Necessary and sufficient conditions for the finite-range well (1 − 2r)²/r to bind

In the continuum in three dimensions, H = −∇² − g v(r) (ħ = 1, mass ½), with v(r) = (1 − 2r)²/r for r < 1 and v = 0 beyond. For angular momenta ℓ = 0, 1, 2, 3, 5, 7 and 12, bound the coupling at which the first bound state appears.

Bounds and their coefficients are rounded outwards (lower bounds down, sufficient couplings up). The table of lower bounds and the errors come from the printed numbers.

With t = ln r and λ = ℓ + ½, a sector binds exactly when some w(t), which stands for √r times the radial function, has ∫(w′² + λ²w²) dt < g∫q w² dt, where q = r²v. Hölder's inequality and the sharp Sobolev inequality on the line then require g^p I(p) ≥ C(2λ)^(2p−1), with I(p) = ∫q^p dt and C = p^p Γ(p)²/((p − 1)^(p−1) Γ(2p)) (Glaser–Martin–Grosse–Thirring). p = 1 is Bargmann's condition.

I(1) = ∫₀¹ [1 − 4r + 4r²] dr = 1 − 2 + 4/3 = 1/3 ≈ 0.333333, so g ≥ 6λ
I(2) = ∫₀¹ [r − 8r² + 24r³ − 32r⁴ + 16r⁵] dr = 1/2 − 8/3 + 6 − 32/5 + 8/3 = 1/10 = 0.1, so g ≥ 7.3029λ^(3/2)
I(3) = ∫₀¹ [r² − 12r³ + 60r⁴ − 160r⁵ + 240r⁶ − 192r⁷ + 64r⁸] dr = 1/3 − 3 + 12 − 80/3 + 240/7 − 24 + 64/9 = 4/63 ≈ 0.0634921, so g ≥ 4.8402λ^(5/3)
I(4) = ∫₀¹ [r³ − 16r⁴ + 112r⁵ − 448r⁶ + 1120r⁷ − 1792r⁸ + 1792r⁹ − 1024r¹⁰ + 256r¹¹] dr = 1/4 − 16/5 + 56/3 − 64 + 140 − 1792/9 + 896/5 − 1024/11 + 64/3 = 19/396 ≈ 0.0479798, so g ≥ 3.6662λ^(7/4)
I(6) = ∫₀¹ [r⁵ − 24r⁶ + 264r⁷ − 1760r⁸ + 7920r⁹ − 25344r¹⁰ + 59136r¹¹ − 101376r¹² + 126720r¹³ − 112640r¹⁴ + 67584r¹⁵ − 24576r¹⁶ + 4096r¹⁷] dr = 1/6 − 24/7 + 33 − 1760/9 + 792 − 2304 + 4928 − 101376/13 + 63360/7 − 22528/3 + 4224 − 24576/17 + 2048/9 = 43/1326 ≈ 0.0324284, so g ≥ 2.6420λ^(11/6)
p → ∞ is Hardy's bound. q peaks at r = 1, and q ≤ 1 gives g ≥ λ².

The resulting lower bounds on g are:
ℓ | p = 1 | 2 | 3 | 4 | 6 | ∞
0 | 3.00 | 2.58 | 1.52 | 1.08 | 0.741 | 0.250
1 | 9.00 | 13.4 | 9.51 | 7.45 | 5.55 | 2.25
2 | 15.0 | 28.8 | 22.2 | 18.2 | 14.1 | 6.25
3 | 21.0 | 47.8 | 39.0 | 32.8 | 26.2 | 12.2
5 | 33.0 | 94.1 | 82.9 | 72.4 | 60.1 | 30.2
7 | 45.0 | 149 | 139 | 124 | 106 | 56.2
12 | 75.0 | 322 | 325 | 304 | 270 | 156

Any trial w gives a sufficient coupling, the left side's integral over the right's. Calogero's has a kink at r = R, and the Sobolev optimizers are smooth.
ℓ = 0: √min(r/R, R/r) with R = 0.88 gives 1/0.17609, or 5.68. √sech(ln(r/0.63)) gives (3π/8)/0.216720, or 5.44.
ℓ = 1: min(r/R, R/r)^(3/2) with R = 0.91 gives 3/0.13178, or 22.8. √sech(3 ln(r/0.87)) gives (9π/8)/0.160961, or 21.96.
ℓ = 2: min(r/R, R/r)^(5/2) with R = 0.92 gives 5/0.11370, or 44.0. √sech(5 ln(r/0.89)) gives (15π/8)/0.147183, or 40.03.
ℓ = 3: min(r/R, R/r)^(7/2) with R = 0.92 gives 7/0.10066, or 69.6. √sech(7 ln(r/0.9)) gives (21π/8)/0.135565, or 60.84.
ℓ = 5: min(r/R, R/r)^(11/2) with R = 0.93 gives 11/0.081956, or 135. √sech(11 ln(r/0.91)) gives (33π/8)/0.115723, or 112.0.
ℓ = 7: min(r/R, R/r)^(15/2) with R = 0.94 gives 15/0.069175, or 217. sech(15 ln(r/0.91)/2) gives 20/0.114971, or 174.0.
ℓ = 12: min(r/R, R/r)^(25/2) with R = 0.95 gives 25/0.050079, or 500. sech(25 ln(r/0.93)/2) gives (100/3)/0.0887341, or 375.7.

A validated node count gives the true thresholds, and relative errors are measured from the middle of its interval. The table has them for the better upper bound and for the best finite p above. Its last columns share out the latter's loss, unless that is negligible, between the two inequalities, in the true state (uncertified).
ℓ | between | upper bound's error | p | its error | Hölder's share | Sobolev's
0 | 5.061 and 5.062 | 7.5% | 1 | 41% | 74% | 26%
1 | 21.005 and 21.006 | 4.5% | 2 | 36% | 85% | 15%
2 | 39.309 and 39.310 | 1.8% | 2 | 27% | 85% | 15%
3 | 60.258 and 60.259 | 0.97% | 2 | 21% | 86% | 14%
5 | 110.43 and 110.44 | 1.4% | 2 | 15% | 90% | 10%
7 | 171.38 and 171.39 | 1.5% | 2 | 13% | 92% | 8%
12 | 368.82 and 368.83 | 1.9% | 3 | 12% | 85% | 15%